N-representability conditions along a potential curve: starting from 8 electrons in 6 orbitals of the molecule C=C(C)O

We compare three geometries.
A. The molecule C₃H₆O (SMILES C=C(C)O, with its heavy atoms numbered from the left). Bond lengths in Å: C1–C2 1.33; O–H10 0.96.
B. The molecule C₃H₆O, with its O–H10 bond stretched from 0.96 to 1.50 Å. Bond lengths in Å: C1–C2 1.32.
C. The molecule C₃H₆O, with its O–H10 bond stretched from 0.96 to 2.10 Å. Bond lengths in Å: C1–C2 1.32.

We keep 8 electrons in 6 localized RHF/6-31G* orbitals, and freeze the other 24. Filled in the mean field: 1 = sp(O), 2 = σ(O–H10), 3 = p(O), 4 = π(C1–C2). Empty: 5 = σ*(O–H10), 6 = π*(C1–C2).

H = Σ h_pq E_pq + ½ Σ (pq|rs)(E_pq E_rs − δ_qr E_ps), where E_pq = a_p†a_q + b_p†b_q, and a and b annihilate up and down electrons. Our bounds are for this finite model, defined by these rounded integrals, with h_pq = h_qp, (pq|rs) = (qp|rs) = (rs|pq) and all others zero. Repulsion integrals under 10 were replaced by their mean field. All energies are in millihartree. H leaves out the nuclear repulsion and the frozen electrons' energy, which change with the geometry, so only the gaps can be compared between geometries. Each integral is given at A/B/C.
h11 = −4594/−4623/−4589, h22 = −4648/−3759/−3282, h33 = −4325/−4186/−4107, h44 = −2337/−2309/−2286, h55 = −3214/−3087/−2883, h66 = −2241/−2209/−2178, h12 = −303/−226/−90, h15 = −12/−30/−45, h25 = −756/−889/−1012, h34 = −95/−95/−94, h36 = −384/−371/−353, h46 = 322/312/304
(11|11) = 884/894/886, (11|22) = 592/549/514, (11|33) = 693/711/719, (11|44) = 251/243/239, (11|55) = 532/495/461, (11|66) = 295/291/288, (22|22) = 849/607/487, (22|33) = 637/546/492, (22|44) = 231/224/215, (22|55) = 715/566/479, (22|66) = 277/264/249, (33|33) = 739/746/754, (33|44) = 269/270/270, (33|55) = 546/482/437, (33|66) = 320/323/324, (44|44) = 463/463/464, (44|55) = 216/205/197, (44|66) = 462/461/461, (55|55) = 682/595/520, (55|66) = 253/239/227, (66|66) = 498/498/499
(12|12) = 35/53/62, (13|13) = 83/104/112, (15|15) = 38/47/53, (23|23) = 56/30/22, (25|25) = 182/193/208, (35|35) = 24/18/17, (36|36) = 32/33/33, (46|46) = 131/130/130
(11|12) = 33/0/−11, (11|15) = −19/−12/0, (11|25) = 169/207/236, (11|36) = 100/107/109, (11|46) = −47/−47/−48, (22|12) = 30/47/24, (22|15) = 49/39/23, (22|25) = 93/77/72, (22|36) = 85/66/56, (22|46) = −55/−49/−44, (33|12) = 26/16/0, (33|25) = 163/192/218, (33|34) = 11/10/10, (33|36) = 98/101/101, (33|46) = −60/−60/−60, (44|15) = −14/−12/0, (44|25) = 27/41/53, (44|36) = −36/−36/−36, (55|12) = 14/30/17, (55|15) = 41/34/21, (55|25) = 19/0/0, (55|36) = 69/58/50, (55|46) = −46/−41/−38, (66|15) = −12/−10/0, (66|25) = 39/56/69, (66|36) = −32/−32/−32, (66|46) = −29/−31/−31
(12|15) = 26/48/56, (12|25) = 24/0/0, (12|36) = 11/0/0, (13|16) = 22/28/30, (13|23) = 36/20/0, (13|26) = 10/0/0, (13|35) = 16/11/0, (15|25) = −12/0/0, (16|23) = 11/0/0, (23|26) = 13/0/0, (23|35) = 29/21/19, (25|36) = 34/35/37, (25|46) = 0/−11/−14, (34|46) = −24/−24/−24

We want one set of conditions that bounds the energy E of the lowest singlet well at all three geometries. Which are needed where? The variational 2-RDM (two-electron reduced density matrix) lower bound, or bootstrap, is a semidefinite program. Its unknowns are the one- and two-body moments (expectation values), and it minimizes ⟨H⟩ under conditions that the true state meets. The moments that it finds, the minimizer, need not be those of any state. They can be taken real, and averaged over spin rotations and the changes of orbitals' signs that leave H unchanged. We start with the sum rules ⟨N⟩ = 8, ⟨E_pq N⟩ = 8⟨E_pq⟩ and ⟨S²⟩ = 0, and with ⟨O†O⟩ ≥ 0 for every O that removes two electrons (the P condition), adds two (Q) or moves one (G). At each step we try further conditions, going on to larger ones, up to a limit, if none gains much. We shortlist them by their results, and from that list keep the cheapest that lowers the largest gap at least half as much as the best.

For orbital 1, say, α1 = a1†a1, β1 = b1†b1, α1′ = 1 − α1, n1 = E11, m1 = 2 − n1, S1 is its spin, and z1, s1 and d1 project on zero, single and double occupation. Numbers are computed in floating point unless they are called proved. Proved bounds are rounded outwards. Unproved energies and gains can be off by 1 in their last digit, as we round them so that they add up. Working uses the printed numbers, an expectation value given without working uses the unrounded moments, and a 0 may be a small number rounded.

The upper bounds come from trial states. Their main configurations are given as the number of electrons in each orbital, with their weights rounded down.
At A, the lowest singlet eigenvector is at −18573.096, with 222200 95.7%, 222002 3.0%, 202220 0.75%, 211211 0.11%, 221102 0.07%, 112220 0.06%.
At B, the lowest singlet eigenvector is at −17320.484, with 222200 90.7%, 202220 5.0%, 222002 2.8%, 112220 0.28%, 212210 0.24%, 211211 0.20%.
At C, the lowest singlet eigenvector is at −16661.571, with 222200 77.1%, 202220 17.8%, 222002 2.4%, 212210 1.0%, 202022 0.58%, 112220 0.29%.

Step 1. P, Q and G leave gaps of 0.428, 1.261 and 2.404.

We look at A. We show a few of the moments, rounded, in units of 10⁻⁵. We mostly pick ones that differ a lot from the trial state's, or that a test below depends on.
moment | meaning | trial state | minimizer
m2m4 | holes in σ(O–H10) times holes in π(C1–C2) | 114 | 930
m3n6 | holes in p(O) times electrons in π*(C1–C2) | 441 | 624
m4n5 | holes in π(C1–C2) times electrons in σ*(O–H10) | 126 | 1257
m4n6 | holes in π(C1–C2) times electrons in π*(C1–C2) | 12562 | 12639
n5n6 | electrons in σ*(O–H10) times electrons in π*(C1–C2) | 251 | 1431
E52² | a pair from σ(O–H10) to σ*(O–H10) | −17540 | −17709
E63² | a pair from p(O) to π*(C1–C2) | −3997 | −5176
Against the trial state, the minimizer changes the terms of H that move no electrons by +0.73. Among the others, it saves most on moving a pair from p(O) to π*(C1–C2) (−0.38), then a pair from σ(O–H10) to σ*(O–H10) (−0.31), then a pair from p(O) to σ*(O–H10) (−0.24).
With K = n5 + n6 electrons excited, ⟨K(K − 1)⟩/⟨K⟩ would be 1 for double excitations alone. It is 1.03 in the trial state and 1.30 in the minimizer, whose excitations come in larger bunches.

To find the numbered tests, we scan thousands of simple inequalities at the minimizer, and pick a few that it breaks, favouring short ones with a large estimated gain.

(1) An odd number of electrons in p(O) and π(C1–C2) leaves a net spin. With Y = m3 + m4 − 2 n6 + 1 and T = S3 + S4, Y + 2Tz is odd, so its square is at least 1, and averaging over rotations gives 3Y² + 4T² ≥ 3.
⟨Y²⟩ = ⟨1 + 3 m3 + 3 m4 + 2 z3 + 2 z4 + 8 d6 + 2 m3m4 − 4 m3n6 − 4 m4n6⟩ = 100000 + 3(360) + 3(6326) + 2(104) + 2(3110) + 8(3237) + 2(218) − 4(624) − 4(12639) = 99766
⟨T²⟩ = ⟨¾ s3 + ¾ s4 + 2 S3·S4⟩ = ¾(151) + ¾(106) + 2(−46) ≈ 101
⟨3Y² + 4T² − 3⟩ = 3(99766) + 4(101) − 300000 = −298, which is impossible. The trial state gives 388.

We look at B. The unit is now 10⁻⁴.
moment | meaning | trial state | minimizer
m3m4 | holes in p(O) times holes in π(C1–C2) | 7 | 60
m4n5 | holes in π(C1–C2) times electrons in σ*(O–H10) | 83 | 757
n5n6 | electrons in σ*(O–H10) times electrons in π*(C1–C2) | 109 | 808
E43² | a pair from p(O) to π(C1–C2) | 68 | 123
E63² | a pair from p(O) to π*(C1–C2) | −385 | −695
Against the trial state, the minimizer changes the terms of H that move no electrons by +1.56. Among the others, it saves most on moving a pair from p(O) to π*(C1–C2) (−1.02), then two electrons from σ(O–H10) and p(O) to σ*(O–H10) and π*(C1–C2) (−0.54), then a pair from σ(O–H10) to σ*(O–H10) (−0.50).
⟨K(K − 1)⟩/⟨K⟩ is 1.79, against 1.07 in the trial state.

Erdahl's T2 condition is ⟨O†O + OO†⟩ ≥ 0 for any sum O of products of a creator followed by two annihilators. The three-body terms cancel.
(2) This tests the amplitude for moving a pair from p(O) to π(C1–C2) with the T2 operators u = b3†a4a6, v = b6†a4a6 and w = b4†a3a6, writing (u,v) for ⟨u†v + vu†⟩.
(u,u) = ⟨β3′α4α6 + β3α4′α6′⟩ = ⟨½ m4 − ¼ m3m4 + ¼ m3n6 − ¼ m4n6 + ⅓ S3·S4 + ⅓ S3·S6 + ⅓ S4·S6⟩ = ½(636) − ¼(60) + ¼(119) − ¼(1266) + ⅓(−3) + ⅓(−17) + ⅓(−4) = 8.25
(v,v) = ⟨α4α6β6′ + α4′α6′β6⟩ = ⟨½ n6 − d6 + ⅔ S4·S6⟩ = ½(678) − 322 + ⅔(−4) ≈ 14.3
(w,w) = ⟨α3β4′α6 + α3′β4α6′⟩ = ⟨½ m3 − ¼ m3m4 − ¼ m3n6 + ¼ m4n6 + ⅓ S3·S4 + ⅓ S3·S6 + ⅓ S4·S6⟩ = ½(71) − ¼(60) − ¼(119) + ¼(1266) + ⅓(−3) + ⅓(−17) + ⅓(−4) ≈ 299
(u,v) = ⟨b6†b3α4′ − b6†b3α6⟩ = ⟨−½ E63n6 + ⅓ E63m4 − ⅙ E64E43⟩ = −½(10) + ⅓(−2) − ⅙(10) ≈ −7.3
(u,w) = ⟨−a4†b4†b3a3⟩ = ⟨−½ E43²⟩ = −½(123) = −61.5
(v,w) = ⟨−a3†b6†b4a4⟩ = ⟨−½ E34E64⟩ = −½(3) = −1.5
For O = 6u + 2v + w, (O,O) = 36(8.25) + 4(14.3) + 299 + 24(−7.3) + 12(−61.5) + 4(−1.5) = −266, which is impossible. The trial state gives 30.

We look at C.
moment | meaning | trial state | minimizer
m2 | holes in σ(O–H10) | 3860 | 3709
m3 | holes in p(O) | 30 | 366
n5n6 | electrons in σ*(O–H10) times electrons in π*(C1–C2) | 283 | 1240
S4·S5 | spin correlation of π(C1–C2) and σ*(O–H10) | 0 | −168
E52E63 | electrons from σ(O–H10) to σ*(O–H10) and from p(O) to π*(C1–C2) | −604 | −1246
Against the trial state, the minimizer changes the terms of H that move no electrons by +3.13. Among the others, it saves most on moving two electrons from σ(O–H10) and p(O) to σ*(O–H10) and π*(C1–C2) (−4.76), then an electron from σ(O–H10) to σ*(O–H10) (−4.64), then an electron from p(O) to π(C1–C2) (−2.68).
⟨K(K − 1)⟩/⟨K⟩ is 1.36, against 1.09 in the trial state.

(3) An odd number of electrons in π(C1–C2), σ*(O–H10) and π*(C1–C2) leaves a net spin. With Y = m4 + n5 − n6 − 1 and T = S4 + S5 + S6, Y + 2Tz is odd, so 3Y² + 4T² ≥ 3.
⟨Y²⟩ = ⟨1 − m4 − n5 + 3 n6 + 2 z4 + 2 d5 + 2 d6 + 2 m4n5 − 2 m4n6 − 2 n5n6⟩ = 10000 − 816 − 4196 + 3(740) + 2(315) + 2(1792) + 2(330) + 2(1162) − 2(1363) − 2(1240) = 9200
⟨T²⟩ = ⟨¾ s4 + ¾ s5 + ¾ s6 + 2 S4·S5 + 2 S4·S6 + 2 S5·S6⟩ = ¾(186) + ¾(611) + ¾(80) + 2(−168) + 2(15) + 2(−47) ≈ 258
⟨3Y² + 4T² − 3⟩ = 3(9200) + 4(258) − 30000 = −1368, which is impossible. The trial state gives 217.

(4) X = n5 − m2, the electrons in σ(O–H10) and σ*(O–H10) less 2, takes integer values, so X² ≥ X.
⟨X⟩ = ⟨n5 − m2⟩ = 4196 − 3709 = 487
⟨X²⟩ = ⟨m2 + n5 + 2 z2 + 2 d5 − 2 m2n5⟩ = 3709 + 4196 + 2(1769) + 2(1792) − 2(7318) = 391
⟨½X(X − 1)⟩ = ½(391) − ½(487) = −48, which is impossible. The trial state gives 4.8.

T1 is like T2, but for products of three annihilators. T2′ extends T2 by letting each of its two squares add its own single annihilators, on any of the same orbitals, to O. Braces limit O to some orbitals. Three sets in braces give the orbitals for each of O's three factors. We can ask that a few orbitals have a positive reduced density matrix, with only the electron numbers and spins that the other orbitals can complete. Its higher moments are new unknowns, shared with any other condition on those orbitals.
A condition's cost is its number of Lagrange multipliers: one for an equation or inequality, and r(r + 1)/2 for each spin block with r rows, which makes 2034 for P, Q and G. Its gain is the rise in the bound when we add it and solve again.
To search for good orbitals for a type of condition, we estimate the gains of many choices at one geometry, solve with up to three of the most promising, and list the best at that geometry. Other candidates may just take the orbitals of a numbered test. In all we solve with 16 conditions, and list 10.
condition | cost | gain at A | gain at B | gain at C | largest gap
(3) alone | 1 | 0.000 | 0.000 | 0.369 | 2.035
density matrix of {2,5} | 15 | 0.000 | 0.000 | 0.206 | 2.198
(4) for every choice of orbitals | 15 | 0.000 | 0.001 | 0.206 | 2.198
T1 on {3,4,6} | 37 | 0.119 | 0.390 | 0.818 | 1.586
T2′ on {5}†{4}{6} | 37 | 0.000 | 0.000 | 0.369 | 2.035
T2 on {1,2} | 39 | 0.000 | 0.000 | 0.000 | 2.404
T2 on {4,5} | 39 | 0.000 | 0.000 | 0.022 | 2.382
(3) for every choice of orbitals | 60 | 0.000 | 0.000 | 0.369 | 2.035
density matrix of {3,4,6} | 91 | 0.159 | 0.500 | 1.288 | 1.116
(2) for every choice of orbitals | 120 | 0.013 | 0.060 | 0.000 | 2.404
We keep T1 on {3,4,6}, and the gaps become 0.309, 0.871 and 1.586.

Step 2. The largest gap is at C.
moment | meaning | trial state | minimizer
m3 | holes in p(O) | 30 | 192
m4n5 | holes in π(C1–C2) times electrons in σ*(O–H10) | 262 | 770
n5n6 | electrons in σ*(O–H10) times electrons in π*(C1–C2) | 283 | 829
E52 | an electron from σ(O–H10) to σ*(O–H10) | −656 | −566
E52E63 | electrons from σ(O–H10) to σ*(O–H10) and from p(O) to π*(C1–C2) | −604 | −1141
⟨K(K − 1)⟩/⟨K⟩ is 1.27, against 1.09 in the trial state.

Doublet or quartet limits O to that spin.
We solve with 18 conditions, and list 7.
condition | cost | gain at A | gain at B | gain at C | largest gap
density matrix of {2,6} | 15 | 0.000 | 0.000 | 0.000 | 1.586
T2′ on {5}†{4}{6} | 37 | 0.000 | 0.000 | 0.045 | 1.541
density matrix of {3,4,6} | 91 | 0.040 | 0.110 | 0.470 | 1.116
quartet T2 on {2,4,5}†{3,6}{4,5,6} | 120 | 0.004 | 0.091 | 0.282 | 1.304
T2 on {2,5}†{3,4}{4,6} | 126 | 0.007 | 0.190 | 0.263 | 1.323
T1 on {2,3,4,6} | 220 | 0.002 | 0.008 | 0.070 | 1.516
T2′ on {2,5}†{3,6}{4,6} | 321 | 0.010 | 0.170 | 0.261 | 1.325
We keep the density matrix of {3,4,6}, and the gaps become 0.269, 0.761 and 1.116.

Step 3. The largest gap is at C.
moment | meaning | trial state | minimizer
m4n5 | holes in π(C1–C2) times electrons in σ*(O–H10) | 262 | 606
m4n6 | holes in π(C1–C2) times electrons in π*(C1–C2) | 1265 | 1319
n5n6 | electrons in σ*(O–H10) times electrons in π*(C1–C2) | 283 | 646
E52 | an electron from σ(O–H10) to σ*(O–H10) | −656 | −607
E52E63 | electrons from σ(O–H10) to σ*(O–H10) and from p(O) to π*(C1–C2) | −604 | −1019

(5) This tests the amplitude for moving two electrons from p(O) and σ*(O–H10) to σ(O–H10) and π*(C1–C2) with the T2 operators u = b5†a4a6, v = b5†a3a6 and w = b2†a3a4.
(u,u) = ⟨α4β5′α6 + α4′β5α6′⟩ = ⟨½ n6 + ¼ m4n5 − ¼ m4n6 − ¼ n5n6 + ⅓ S4·S5 + ⅓ S4·S6 + ⅓ S5·S6⟩ = −5, which is already impossible
(v,v) = ⟨α3β5′α6 + α3′β5α6′⟩ = ⟨½ n6 + ¼ m3n5 − ¼ m3n6 − ¼ n5n6 + ⅓ S3·S5 + ⅓ S3·S6 + ⅓ S5·S6⟩ = 185
(w,w) = ⟨β2′α3α4 + β2α3′α4′⟩ = ⟨½ m2 − ¼ m2m3 − ¼ m2m4 + ¼ m3m4 + ⅓ S2·S3 + ⅓ S2·S4 + ⅓ S3·S4⟩ = 1766
(u,v) = ⟨−a4†a3β5 + a4†a3α6⟩ = ⟨−⅓ E43n5 + ⅙ E43n6 − ⅙ E53E45 − ⅙ E63E46⟩ = 28
(u,w) = ⟨a6†b2†b5a3⟩ = ⟨⅙ E23E65 + ⅓ E63E25⟩ = 133
(v,w) = ⟨−a6†b2†b5a4⟩ = ⟨−⅙ E24E65 − ⅓ E64E25⟩ = 31
For O = 16u − 2v − w, (O,O) = 256(−5) + 4(185) + 1766 − 64(28) − 32(133) + 4(31) = −4698, which is impossible. The trial state gives 1027.

We solve with 26 conditions, and list 11. From a long list like this one we also drop some at random, but never the best of all at that geometry.
condition | cost | gain at A | gain at B | gain at C | largest gap
(5) with any coefficients | 6 | 0.000 | 0.025 | 0.144 | 0.972
T1 on {1,2,5} | 37 | 0.000 | 0.000 | 0.011 | 1.105
T2 on {2,5}†{3,4}{4,6} | 126 | 0.007 | 0.138 | 0.208 | 0.908
T2′ on {2,5}†{3,4}{4,6} | 321 | 0.007 | 0.138 | 0.209 | 0.907
T2 on {4,5,6} | 423 | 0.000 | 0.081 | 0.022 | 1.094
quartet T2 on {2,3,4,5,6}†{2,5,6}{4,5,6} | 465 | 0.034 | 0.114 | 0.173 | 0.943
T2′ on {4,5,6} | 606 | 0.038 | 0.131 | 0.022 | 1.094
quartet T2 on {2,3,4,5}†{2,4,5,6}{3,4,5,6} | 820 | 0.064 | 0.168 | 0.285 | 0.831
T1 on {2,3,4,5,6} | 875 | 0.012 | 0.138 | 0.286 | 0.830
density matrices of {2,3,5,6} and {3,4,5,6} | 1014 | 0.230 | 0.492 | 0.850 | 0.269
all of T1 | 2695 | 0.074 | 0.240 | 0.375 | 0.741
We keep the density matrices of {2,3,5,6} and {3,4,5,6}, and the gaps become 0.039, 0.269 and 0.266.

The non-parallelity error, the largest gap less the smallest, has gone from 1.976 to 0.230. For comparison, P, Q and G would leave 0.204, 0.563 and 0.983 with all of T1 at a cost of 2695, or 0.006, 0.016 and 0.041 with all of T2′ at a cost of 30201.

For the conditions that we kept, the Lagrange multipliers write H as a constant plus terms with nonnegative expectation values (a sum-of-squares certificate, too long to print). Rounding them and the trial states, checking in exact arithmetic and rounding the result outwards proves −18573.135 ≤ E(A) ≤ −18573.096, −17320.754 ≤ E(B) ≤ −17320.483 and −16661.837 ≤ E(C) ≤ −16661.570.
Evaluating the certificate in the trial state shows where the remaining gap at B is, rounded so as to add up: 0.021 in Q, 0.179 in G and 0.069 in the density matrices of {2,3,5,6} and {3,4,5,6}. The other conditions have under 0.001 each.